How a potential on C3 polarizes the rest of thiophenol

Thiophenol, C₆H₆S, has the SMILES Sc1ccccc1, whose order numbers its heavy atoms. It is held planar, with these (y, z) in Å: S1 (−0.11, 2.84), C2 (−0.06, 1.10), C3 (−1.28, 0.41), C4 (−1.31, −0.98), C5 (−0.13, −1.71), C6 (1.09, −1.03), C7 (1.12, 0.36), H on S1 (1.21, 3.04). The other hydrogens lie on the outer bisectors, with C–H = 1.09 Å. Ĥ is the Coulomb Hamiltonian of 8 π electrons (50 more are frozen) in 7 orbitals: π₁² π₂² π₃² π₄² of Hartree–Fock (RHF) in cc-pVDZ, and the 3 virtual π combinations closest to the STO-3G space. Its rounded integrals define a finite-basis problem, not the continuum one. Energies are in Eh, with totals counted from E(RHF) = −628.248 Eh. The Fock levels are π₁ −0.523 (24% on C2), π₂ −0.417 (52% on S1), π₃ −0.344 (27% on C7), π₄ −0.303 (35% on S1), π₅ 0.233, π₆ 0.237 (33% on C4) and π₇ 0.461. Percentages are uncertified weights of orbitals on atoms and, below, of vectors in excitations i → a of the RHF determinant (only the largest are listed).

ψ is the lowest of 490 ¹A′ states (in Cs), with energy E₀. Let O_b be the number of π electrons on atom b, in Löwdin-orthogonalized projections of the valence STO-3G functions. Adding −εO_a to Ĥ, where a is C3, changes ⟨O_b⟩ by εR_b to first order. Bound R_b, first when b is C5. Bounds are rounded outwards. Widths are taken from the printed bounds; other table entries, intermediate steps and diagnostics use unrounded values.

As an exception, the self-response's ratio to the uncoupled one comes from the printed numbers. Its range is rounded outwards.

R_b = 2⟨f|K⁻¹|g⟩, where K = Ĥ − E₀, and f and g are the parts of O_aψ and O_bψ orthogonal to ψ. An untimed diagonalization, then verified, supplies ψ and the gap in K ⪰ Δ for each symmetry in which f has a part:
symmetry | states | lowest state | Δ | f consists of | ‖f‖ | ‖g‖ | ⟨f, g⟩
¹A′ | 489 | 26% π₄ → π₆ | 0.242 | 23% π₃ → π₅ and 17% π₁ → π₅ | 0.6051 | 0.6062 | 0.0071

For any x and y, with residuals r = f − Kx and s = g − Ky, J = ⟨f, y⟩ + ⟨x, s⟩ is off by ⟨r|K⁻¹|s⟩. As ‖2K⁻¹ − 1/Δ‖ ≤ 1/Δ, R_b lies in 2J + (⟨r, s⟩ ± ‖r‖‖s‖)/Δ (Barnsley–Robinson). With x = y = 0 this is (0.007088 ± 0.6051×0.6062)/0.242 ≈ [−1.49, 1.55]. Taking x = f/ω, with f's mean excitation energy ω = 0.511, and y likewise, gives 0.0593 + (0.009152 ± 0.1437×0.1384)/0.242 ≈ [0.01, 0.18]. Later rows make J stationary in larger spaces: the span of O_cψ over all atoms c, or excitations of the determinant. Widths are relative to the uncertified R_b = 0.0983.
x and y | dimension | ms | 2J | centre shift | ± | R_b | relative width | R_a
x = y = 0 | 0 | 0.7 | 0 | 0.029 | 1.516 | [−1.49, 1.55] | 3090% | [0.00, 3.03]
x ∝ f, y ∝ g | 1 | 0.9 | 0.059 | 0.038 | 0.082 | [0.01, 0.18] | 173% | [1.43, 1.61]
span of all O_cψ | 6 | 1 | 0.058 | 0.045 | 0.071 | [0.03, 0.18] | 153% | [1.45, 1.60]
singles | 12 | 2 | 0.129 | −0.068 | 0.509 | [−0.45, 0.58] | 1050% | [1.29, 2.33]
up to doubles | 90 | 2 | 0.104 | −0.01 | 0.36 | [−0.27, 0.46] | 743% | [1.36, 2.10]
up to triples | 254 | 2 | 0.0995 | −0.005 | 0.0191 | [0.075, 0.114] | 40% | [1.503, 1.543]
up to quadruples | 419 | 4 | 0.0983 | −0.0003 | 0.0081 | [0.089, 0.107] | 18% | [1.506, 1.524]
up to quintuples | 479 | 5 | 0.0982719 | 0.0000031 | 0.0000087 | [0.098266, 0.098284] | 0.018% | [1.508503, 1.508535]

2J is no bound off the diagonal: it is too high in the row 'singles' and too low in 'x ∝ f, y ∝ g'. The 6 vectors made from the correlated ψ give an interval 4.9 times narrower than the 90 excitations of the determinant.

For all atoms, beside the uncertified sum over uncoupled RHF orbitals:
b | bonds from C3 | ⟨f, g⟩ | uncoupled | x ∝ f, y ∝ g | span of all O_cψ | up to quintuples | first of all the trial spaces to fix the sign
C3 | 0 | 0.3661 | 1.481 | [1.43, 1.61] | [1.45, 1.60] | [1.508503, 1.508535] | x ∝ f, y ∝ g
C2 | 1 | −0.1622 | −0.551 | [−0.73, −0.56] | [−0.72, −0.57] | [−0.640170, −0.640110] | x ∝ f, y ∝ g
C4 | 1 | −0.1778 | −0.608 | [−0.79, −0.62] | [−0.78, −0.63] | [−0.699319, −0.699304] | x ∝ f, y ∝ g
S1 | 2 | −0.0095 | −0.054 | [−0.103, −0.035] | [−0.099, −0.048] | [−0.073090, −0.073009] | x ∝ f, y ∝ g
C5 | 2 | 0.0071 | 0.023 | [0.01, 0.18] | [0.03, 0.18] | [0.098266, 0.098284] | x ∝ f, y ∝ g
C7 | 2 | 0.0068 | 0.015 | [0.00, 0.18] | [0.01, 0.17] | [0.084999, 0.085036] | span of all O_cψ
C6 | 3 | −0.0305 | −0.307 | [−0.36, −0.19] | [−0.36, −0.21] | [−0.279317, −0.279303] | x ∝ f, y ∝ g

Alternation of the sign with the number of bonds provably fails at S1. By the best bounds on R_a, the self-response is 1.01 to 1.02 times the uncoupled one.